Three proposed lower bounds for Be₂⁷⁺ at R = 0.45

In atomic units and in the continuum, h = −∇²/2 − 4/r₁ − 4/r₂, with the centres fixed 0.45 apart. E is its lowest level.
Test these claims.
(a) By Teller's theorem the total energy, with the repulsion 16/0.45, is at least that of the separated parts, so E ≥ −8 − 16/0.45.
(b) exp(−4r₁ − 4r₂) has the local energy −16 − 16·cos θ, with θ the angle at the electron. Where r₁ = r₂ = 0.45, θ = 60°, and the electron is mostly closer, so E ≥ −16 − 8.
(c) The 1s orbital of the first centre is that atom's exact ground state, so perturbing it to first order gives E ≥ −8 − 4·(1 − 2.8·e^(−3.6))/0.45.

Final and intermediate bounds are rounded outwards (lower ones down, upper ones up) unless marked otherwise, with their coefficients and those of P rounded in the safe direction. The gap comes from the printed bounds.

1. A bound that holds. Put ξ = (r₁ + r₂)/0.45, η = (r₂ − r₁)/0.45, x = η² and ψ = (ξ + c)^σ·e^(−pξ)P(x), with σ = 3.6/(2p) − 1. Then hψ/ψ + 2p²/0.45² = (GP/P − f)/(2r₁r₂), where y = 1/(ξ + c),
f = σ[2pc + σ + 1 − 2(p(c² − 1) + cσ)y + (σ − 1)(c² − 1)y²] and GP = (1 − x)(p²P − 2P′ − 4xP″) + 4xP′.
By Barta's inequality, P > 0 and GP ≥ P·max f prove that h is at least −2p²/R², with R the distance between the centres. P comes from the power series, and a polynomial is nonnegative on [0, 1] if its coefficients' running sums are.
At p = 1.37, σ = 3.6/2.74 − 1 ≈ 0.31387, and c = 0.9 gives f ≤ 1.187 − 0.013y + 0.041y² ≤ 1.192 for 0 < y ≤ 1/1.9.
P = 1 + 0.3424x + 0.0343x² has GP − 1.192P = 0.0001 + 0.00040976x + 0.06684151x² − 0.06437767x³, with running sums 0.0001, 0.00050976, 0.06735127, 0.0029736.
So E ≥ −2·1.37²/0.45² ≥ −18.538.

2. A trial state. Take e^(−1.25ξ)Y with Y = 1 + 0.4η². The volume element is (ξ² − η²)dξ dη. So for charges Z₁ and Z₂ and a decay rate w in ξ, ⟨h⟩ = 2⟨w²(ξ² − 1) + (1 − η²)Y′²/Y² − R(Z₁ + Z₂)ξ − R(Z₁ − Z₂)η⟩/(R²⟨ξ² − η²⟩), with separate averages over ξ and η. The weight e^(−2.5ξ) on ξ > 1 gives ⟨ξ⟩ = 1.4 and ⟨ξ²⟩ = 2.12. Also
Y² = 1 + 0.8η² + 0.16η⁴ and (1 − η²)Y′² = 0.64η² − 0.64η⁴.
The weight Y² has mean 487/375 on |η| < 1, and gives ⟨η²⟩ = 1355/3409 and ⟨(1 − η²)Y′²/Y²⟩ = 32/487. So
⟨h⟩ ≈ 2(1.25²·1.12 + 0.0657084 − 3.6·1.4)/(0.45²(2.12 − 0.397477)), and ⟨h⟩ ≤ −18.487.

3. The claims.
(a) comes to −43.555 (rounded up). That's true, as E ≥ −18.538, but the argument fails. Teller's theorem is about the Thomas–Fermi functional, not the Schrödinger equation.
(b) comes to −24. That's true, as E ≥ −18.538, but the argument fails. Barta's bound needs the least local energy anywhere, however unlikely the place. On the axis beyond either centre θ = 0, which gives −32.
(c) comes to −16.209 (rounded down), and is false: the trial state lies at least 2.278 below it. E is concave in the second charge, so its tangent is an upper bound.

Result: −18.538 ≤ E ≤ −18.487. The gap is 0.28% of the trial state's total binding, 18.487.